The saturation field of the spin-(1, 2) Heisenberg chain with biquadratic exchange

Each cell n ∈ ℤ has spins aₙ and bₙ of lengths 1 and 2 (ħ = 1), and

H = H₀ − h Sᶻ_total, with H₀ = Σₙ [aₙ·bₙ + bₙ·aₙ₊₁ − 0.5 [(aₙ·bₙ)² + (bₙ·aₙ₊₁)²]].

Bracket h_sat, the least h at which the polarized state is a ground state.

Bounds, and their ratios to the one-magnon threshold h₁, are rounded outwards (lower ones down, upper ones up). Those ratios and the excesses come from the printed numbers.

The polarized state has ⟨H₀⟩ = 2 × 2 − 2 × 0.5 × 4 = 0 per cell. A magnon (one spin lowered by a step) of momentum k costs an eigenvalue of h + T, where the Hermitian matrix T has

T_aa = −2, T_bb = −1, T_ab = 0.5√2 (1 + e^(−ik)).

With u = cos k, det(h + T) = h² − 3h − u + 1. This is h(h − 3) at k = 0 and (h − 2)(h − 1) at k = π. Over all k, the largest root in h occurs at k = 0. Below it a magnon lowers the energy, so h_sat ≥ h₁ = 3, where det(h + T) = −(u − 1).

N magnons that change H₀ by E prove h_sat ≥ −E/N. A site named twice is lowered twice. On Bloch sums of the magnon pairs a₁a₁, a₁b₁, b₁b₁ and b₁a₂ with momentum 0, H₀ changes by [[−10, 2√2, −√6, 2√2], [2√2, −4, √3, 0], [−√6, √3, −3, √3], [2√2, 0, √3, −4]], with lowest level at most −13.0827, so h_sat ≥ 6.5413, above h₁. Each row below limits the span from the first magnon to the last, in sites ordered a₁, b₁, a₂, …, which cramps the larger N.

N | greatest span | states | momentum | mean span | h_sat ≥ | above h₁?
2 | 48 | 98 | 0 | 0.2 | 6.5624 | yes
3 | 24 | 649 | 0 | 2.2 | 5.5333 | yes
4 | 12 | 885 | 0 | 6.8 | 6.5287 | yes
5 | 8 | 872 | 0 | 4.9 | 5.9296 | yes
6 | 6 | 662 | 0 | 4.4 | 6.1743 | yes

The two magnons favour a₁a₁ (69%), a₁b₁ (10%) and b₁a₂ (10%), with the rest spread over other configurations.

From above, H is the sum of the translates of

K = a₁·b₁ + b₁·a₂ − (1/2) [(a₁·b₁)² + (b₁·a₂)²] − h[(1/2) (aᶻ₁ + aᶻ₂) + bᶻ₁],

whose polarized state lies below all its states with 1, 2, 3 and 4 magnons beyond h ≈ 3.000, 6.869, 6.173 and 6.203 respectively (no larger number needs more than the highest of these), so h_sat ≤ 6.869. Longer runs of sites, and added terms that cancel between translates, give these upper bounds:

best cluster tried of each length | equal shares | best terms added | excess over 6.5624 | time
a₁b₁a₂ | 6.869 | 6.869 | 4.7% | 0.08 s
a₁…b₂ | 9.682 | 6.584 | 0.33% | 0.2 s
a₁…a₃ | 8.923 | 6.5653 | 0.044% | 0.8 s

So 6.5624 ≤ h_sat ≤ 6.5653, which is 2.1 to 2.2 times h₁. The lower bound comes from the row with N = 2 and greatest span 48, and the upper from the row a₁…a₃, by separate certificates that are not printed.